The one-dimensional exponential model of [He–H–He]³⁺

Two electrons on a continuous line repel by w(r) = exp(−r/2), in atomic units. Fixed nuclei of charges 2, 1 and 2 at x = −2.5, 0 and 2.5 attract each with v(x) = −2 exp(−|x + 2.5|/2) − exp(−|x|/2) − 2 exp(−|x − 2.5|/2). E is the lowest singlet, and E′ the lowest triplet. Nuclear repulsion is not included.

Bounds, including those on v and orbital energies, are rounded outwards (lower ones down, upper ones up). Gaps come from the printed numbers.

Cutting the line at ±8 with Neumann conditions can only lower E, and v ≥ −0.157 outside. With one or two electrons out there, their repulsion dropped and the rest bounded as below, the energy is at least −1.959 − 0.157 = −2.116 or −2 × 0.157 = −0.314. So a lower bound for |x| < 8 holds on the whole line, up to −2.116.

At the nuclei, v(0) = −2 exp(−1.25) − 1 − 2 exp(−1.25) = −2.146 and v(2.5) = −2 exp(−2.5) − exp(−1.25) − 2 = −2.451. Inside the cuts, orbitals 1 to 3 have energies of at least −1.959, −1.808, −1.454. Dropping w gives E ≥ −2 × 1.959 = −3.918.

A preliminary trial state gives E ≤ −3.6. Bazley's inequality w ≥ P[P(w + c)⁻¹P]⁻¹P − c holds for any projection P and shift c > 0. If P keeps the orbital products with energy under the cutoff −3.6 + c, all others stay at or above −3.6, and a finite matrix gives the bound. For the orbitals (1,1) alone, ⟨w⟩ ≈ 0.456 would become 1/1.1281 − 0.5 ≈ 0.386 at c = 0.5. The cutoff −3.1 keeps five singlets and gives −3.609. The best trial state's main configurations in the first eight orbitals have these uncertified weights.
orbitals | energy | in that matrix's lowest state | in the best trial state
(1,1) | −2 × 1.959 = −3.918 | 0.6908 | 0.6883
(2,2) | −2 × 1.808 = −3.616 | 0.2467 | 0.2492
(1,3) | −1.959 − 1.454 = −3.413 | 0.0625 | 0.0621
all others | – | under 0.0005 | 0.0004

Rayleigh–Ritz with walls at ±8 gives upper bounds, and gaps are relative to w's effect, 0.310.
c | cutoff | Neumann states | lower | upper | gap | time
0.5 | −3.1 | 5 | −3.60870 | −3.60797 | 0.24% | 20 ms
1.5 | −2.1 | 15 | −3.60842 | −3.60826 | 0.052% | 20 ms
3 | −0.6 | 44 | −3.608378 | −3.608337 | 0.013% | 20 ms
10 | 6.4 | 199 | −3.6083609 | −3.6083558 | 0.0016% | 50 ms
So −3.6083609 ≤ E ≤ −3.6083558. Removing one electron leaves [He–H–He]⁴⁺ in [−1.95847, −1.95845], costing 1.6498858 to 1.6499109.

The same method encloses the other state.
state | bound without w (inside the cuts) | main orbitals and weight | lower | upper | minus E
lowest triplet | −3.767 | (1,2), 96% | −3.585272 | −3.585252 | [0.0230838, 0.0231089]

Moving the three nuclei gives:
spacings | nuclear repulsion | that plus E | E′ − E
1.5, 1.5 | 4w(1.5) + 4w(3) = 2.7820 | [−1.85233, −1.85231] | [0.26008, 0.26010]
2, 2 | 4w(2) + 4w(4) = 2.0129 | [−2.02437, −2.02435] | [0.09443, 0.09445]
2.5, 2.5 | 4w(2.5) + 4w(5) = 1.47435918 | [−2.1340018, −2.1339966] | [0.0230838, 0.0231089]
3, 3 | 4w(3) + 4w(6) = 1.0917 | [−2.22533, −2.22532] | [0.00363, 0.00365]
4, 4 | 4w(4) + 4w(8) = 0.6146 | [−2.36676, −2.36674] | [0.00002, 0.00004]
The total falls at each step outwards.